Bounds on the magnetization curve of the spin-1/2 Heisenberg antiferromagnet on a 2/7-depleted simple cubic lattice, J = (1, 3/4, 1, 1)

Spins 1/2 sit on an infinite simple cubic lattice with 2/7 of its sites removed. Its 3D cell has five sites (A1, A2, B1, B2, C), and B2(1,0,0) is B2 shifted by (1,0,0) cells. Each cell's eleven bonds form four symmetry classes:
class 1, J₁ = 1: A1–B2, A1–B2(1,0,0), A2–B1, A2–B1(−1,0,0) (making chains)
class 2, J₂ = 3/4: A1–C, A1–C(1,0,0), A2–C(0,0,−1), A2–C(−1,0,−1) (making one-dimensional strands)
class 3, J₃ = 1: A1–B1, A2–B2 (making dimers)
class 4, J₄ = 1: B1–B2(0,−1,0) (making dimers)
H = Σ J Sᵢ·Sⱼ − h Σ Sᶻᵢ counts each bond once, with ħ = 1. Bound the ground-state energy per site e at every h ≥ 0, and the field h* at which all spins become polarized.

Decimal bounds and ranges are rounded outwards (lower ends down, upper ends up). Gaps come from the rounded bounds.

Let c₁, c₂, c₃, c₄ be the mean of ⟨S·S⟩ over each class, and m that of ⟨Sᶻ⟩, which by site letter is m = (2/5)m(A) + (2/5)m(B) + (1/5)m(C). Then e = (4/5)c₁ + (3/5)c₂ + (2/5)c₃ + (1/5)c₄ − hm. A piece with total spin T has Tᶻ ≤ T, so any rising line under its levels, plotted against T, is an operator inequality in Tᶻ. Averaged over the piece's symmetry copies, it holds for these means in any state. S₁, S₂, … are a piece's spins as listed, and a sum of spins shares its letter with its quantum number.

The bond A1–B2 has levels −3/4, 1/4 at T = 0, 1, so c₁ ≥ max[−3/4, m(A) + m(B) − 3/4].
The bond A1–C likewise gives c₂ ≥ max[−3/4, m(A) + m(C) − 3/4].
The bond A1–B1 likewise gives c₃ ≥ max[−3/4, m(A) + m(B) − 3/4].
The bond B1–B2(0,−1,0) likewise gives c₄ ≥ max[−3/4, 2m(B) − 3/4].
(a) On the five-arm star {A1, B1, B2, C, B2(1,0,0), C(1,0,0)}, K = S₂+…+S₆ and T = S₁+K give S₁·K = (1/2)T(T+1) − (1/2)K(K+1) − 3/8. Its lowest level for each T is −3/4, −5/4, −7/4, 5/4 at T = 0, 1, 2, 3, and Tᶻ averages to m(A) + 3m(B) + 2m(C). So
  2c₁ + 2c₂ + c₃ ≥ max[−7/4, 3m(A) + 9m(B) + 6m(C) − 31/4].
(b) On the four-arm star {B1, A1, A2, A2(1,0,0), B2(0,−1,0)}, K = S₂+S₃+S₄+S₅ and T = S₁+K give S₁·K = (1/2)T(T+1) − (1/2)K(K+1) − 3/8. Its lowest level for each T is −1, −3/2, 1 at T = 1/2, 3/2, 5/2, and Tᶻ averages to 3m(A) + 2m(B). So
  2c₁ + c₃ + c₄ ≥ max[−3/2, (15/2)m(A) + 5m(B) − 21/4].
(c) On the square {A1, A2, B1, B2} (opposite corners first), K = S₁+S₂, L = S₃+S₄ and T = K+L give K·L = (1/2)T(T+1) − (1/2)L(L+1) − (1/2)K(K+1). Its lowest level for each T is −2, −1, 1 at T = 0, 1, 2, and Tᶻ averages to 2m(A) + 2m(B). So
  2c₁ + 2c₃ ≥ max[−2, 2m(A) + 2m(B) − 2, 4m(A) + 4m(B) − 3].
(d) The square {A1, A1(1,0,0), B2(1,0,0), C(1,0,0)} (opposite corners first) has the levels of (c), and Tᶻ averages to 2m(A) + m(B) + m(C). So
  2c₁ + 2c₂ ≥ max[−2, 2m(A) + m(B) + m(C) − 2, 4m(A) + 2m(B) + 2m(C) − 3].

Minimizing e under these, with c₁ ≤ 1/4, c₂ ≤ 1/4, c₃ ≤ 1/4, c₄ ≤ 1/4, |m(A)| ≤ 1/2, |m(B)| ≤ 1/2 and |m(C)| ≤ 1/2, gives a broken line:
h | optimal c₁, c₂, c₃, c₄ | optimal m(A), m(B), m(C) | e ≥
0 to 2/3 | −3/16, −1/2, −3/8, −3/4 | 3/8, 0, −1/8 | −3/4 − (1/8)h
2/3 to 1 | −1/4, −5/12, −5/12, −7/12 | 1/4, 1/12, 1/12 | −11/15 − (3/20)h
1 to 5/2 | −7/18, −5/18, −5/12, −11/36 | −1/36, 2/9, 1/2 | −127/180 − (8/45)h
5/2 to 10/3 | −19/60, −11/60, −1/4, −1/60 | 1/15, 11/30, 1/2 | −7/15 − (41/150)h
10/3 to 7/2 | −1/4, −1/4, −1/4, 1/12 | 1/12, 5/12, 5/12 | −13/30 − (17/60)h
7/2 to 35/8 | −1/4, −1/8, −1/4, 0 | 1/8, 3/8, 1/2 | −3/8 − (3/10)h
above 35/8 | 1/4, 1/4, 1/4, 1/4 | 1/2, 1/2, 1/2 | 1/2 − (1/2)h
As e is concave in h, and its slope is at least −1/2, only the corners need proof, each by a positive combination of the inequalities. For example:
  h = 0: e = (1/10)c₄ + (3/10)(2c₁ + 2c₂ + c₃) + (1/10)(2c₁ + c₃ + c₄) ≥ −3/40 − 21/40 − 3/20 = −3/4
  h = 5/2: e = (1/10)(−m(C)) + (1/5)(c₂ − m(A) − m(C)) + (1/5)(c₄ − 2m(B)) + (2/5)(c₁ + c₃ − m(A) − m(B)) + (1/5)(2c₁ + 2c₂ − 2m(A) − m(B) − m(C)) ≥ −1/20 − 3/20 − 3/20 − 2/5 − 2/5 = −23/20
  h = 35/8: e = (7/40)(−m(C)) + (3/4)(c₁ − m(A) − m(B)) + (11/20)(c₂ − m(A) − m(C)) + (3/8)(c₃ − m(A) − m(B)) + (1/5)(c₄ − 2m(B)) + (1/40)(2c₁ + 2c₂ + c₃ − 3m(A) − 9m(B) − 6m(C)) ≥ −7/80 − 9/16 − 33/80 − 9/32 − 3/20 − 31/160 = −27/16

Trial states give upper bounds. In the cone state the spins have azimuth 0° at A1, 0° at A2, 180° at B1, 180° at B2, 180° at C, advancing by 0°, 180° and 0° per cell along the axes, and one polar angle θ. So e ≤ −(1/2) sin²θ + (1/2) cos²θ − (1/2)h cos θ, which is least at cos θ = (1/4)h, up to 1.
State 1 has all spins up: c₁ = 1/4, c₂ = 1/4, c₃ = 1/4, c₄ = 1/4 and m = 1/2, so e ≤ 1/2 − (1/2)h.

The pieces are added one at a time below. Gaps are relative to 0.500, the size of the trial energy at h = 0. The last column is what the inequalities allow once e is at most the trial energy, before that is rounded.
h | e ≥ from bonds | with (a) | with (b) | with (c) | with (d) | e ≤ | gap | m over its saturated value
0 | −1.500 | −0.900 | −0.750 | −0.750 | −0.750 | −0.500 (cone) | 50% | ≤ 0.52
1 | −1.500 | −1.020 | −0.919 | −0.900 | −0.884 | −0.562 (cone) | 64% | ≤ 0.67
2 | −1.500 | −1.200 | −1.144 | −1.100 | −1.062 | −0.750 (cone) | 62% | ≤ 0.79
3 | −1.600 | −1.380 | −1.369 | −1.310 | −1.287 | −1.062 (cone) | 45% | 0.20 to 0.91
4 | −1.700 | −1.600 | −1.600 | −1.575 | −1.575 | −1.500 (state 1) | 15% | 0.46 to 1.00

Above h = 35/8 the lower bound equals the polarized state's energy, so h* ≤ 35/8. The cone is lower than that state up to h = 4. Small tilts εu, with u = 2, 2, −2, −2, −1 on A1, A2, B1, B2, C and reversed with each step along the second axis, do better. As Σ(uᵢ − uⱼ)² is 64, 36, 32 and 16 by class, they change a cell's energy by ε²/2 times hΣSᵢuᵢ² − ΣJSᵢSⱼ(uᵢ − uⱼ)² = (17/2)h − 139/4, which is negative for h < 139/34. So 4.088 ≤ h* ≤ 4.375.